Lehmann's and Ritz's bounds from two functions for a quartic-plus-sextic potential in two dimensions

A particle in two dimensions has H = −∇² + V with V = r⁶/10 + r⁴/2 (ħ²/2m = 1). E₀ < E₁ < … are its levels among radial states. Enclose E₀ and E₁ with 2 × 2 matrices.

Bounds, including those on roots, are rounded outwards (lower ones down, upper ones up). Percentage gaps come from the rounded numbers as printed.

Here ∇²ψ = ψ″ + ψ′/r, with weight r.

The harmonic potential V₀ = 4r² has levels eₙ = 2(4n + 2). Since
  V − V₀ + 43/8 = r⁶/10 + r⁴/2 − 4r² + 43/8 = (1/10)r²(r² − 5/2)² + (r² − 37/16)² + 7/256 ≥ 0
min–max gives E₂ ≥ 20 − 43/8 = 117/8.

Put K = H − 117/8, and take χ₁ = φ = e^(−r²) and χ₂ = r²φ. Then Kχ₁ = (r⁶/10 + r⁴/2 − 4r² − 85/8)φ and Kχ₂ = (r⁸/10 + r⁶/2 − 4r⁴ − 21r²/8 − 4)φ. Averaging over the normalized φ², ⟨rⁿ⁺²⟩/⟨rⁿ⟩ = (n + 2)/4, so ⟨r²⟩ = 1/2, ⟨r⁴⟩ = 1/2, ⟨r⁶⟩ = 3/4, ⟨r⁸⟩ = 3/2, ⟨r¹⁰⟩ = 15/4, ⟨r¹²⟩ = 45/4, ⟨r¹⁴⟩ = 315/8 and ⟨r¹⁶⟩ = 315/2. Then
  A₁₁ = (χ₁, Kχ₁) = ⟨r⁶/10 + r⁴/2 − 4r² − 85/8⟩ = 3/40 + 1/4 − 2 − 85/8 = −123/10
  A₁₂ = (χ₁, Kχ₂) = ⟨r⁸/10 + r⁶/2 − 4r⁴ − 21r²/8 − 4⟩ = 3/20 + 3/8 − 2 − 21/16 − 4 = −543/80
  A₂₂ = (χ₂, Kχ₂) = ⟨r¹⁰/10 + r⁸/2 − 4r⁶ − 21r⁴/8 − 4r²⟩ = 3/8 + 3/4 − 3 − 21/16 − 2 = −83/16
  B₁₁ = (Kχ₁, Kχ₁) = ⟨r¹²/100 + r¹⁰/10 − 11r⁸/20 − 49r⁶/8 + 43r⁴/8 + 85r² + 7225/64⟩ = 9/80 + 3/8 − 33/40 − 147/32 + 43/16 + 85/2 + 7225/64 = 49007/320
  B₁₂ = (Kχ₁, Kχ₂) = ⟨r¹⁴/100 + r¹²/10 − 11r¹⁰/20 − 213r⁸/40 + 359r⁶/40 + 51r⁴ + 2809r²/64 + 85/2⟩ = 63/160 + 9/8 − 33/16 − 639/80 + 1077/160 + 51/2 + 2809/128 + 85/2 = 56413/640
  B₂₂ = (Kχ₂, Kχ₂) = ⟨r¹⁶/100 + r¹⁴/10 − 11r¹²/20 − 181r¹⁰/40 + 503r⁸/40 + 17r⁶ + 2489r⁴/64 + 21r² + 16⟩ = 63/40 + 63/16 − 99/16 − 543/32 + 1509/80 + 51/4 + 2489/128 + 21/2 + 16 = 7669/128
and the overlaps are S = [[1, 1/2], [1/2, 1/2]]. A is negative definite, with determinant 113511/6400.

Write E = 117/8 − s. Ritz's det(A + sS) = 0 is 1600s² − 29120s + 113511 = 0, with roots of at least 12.5446 and 5.6553. Lehmann's det(B + sA) = 0 is 7264704s² − 137142176s + 575920261 = 0, with roots of at most 12.5722 and 6.3058. The latter is Ritz's method for 1/K on the vectors Kχ, and gives lower bounds on E₀ and E₁, since K has no third negative level.

So 2.0528 ≤ E₀ ≤ 2.0804 and 8.3192 ≤ E₁ ≤ 8.9697, gaps of 0.41% and 9.7% of the numerical spacing. The uncertified numerical values are 2.06706 and 8.76832.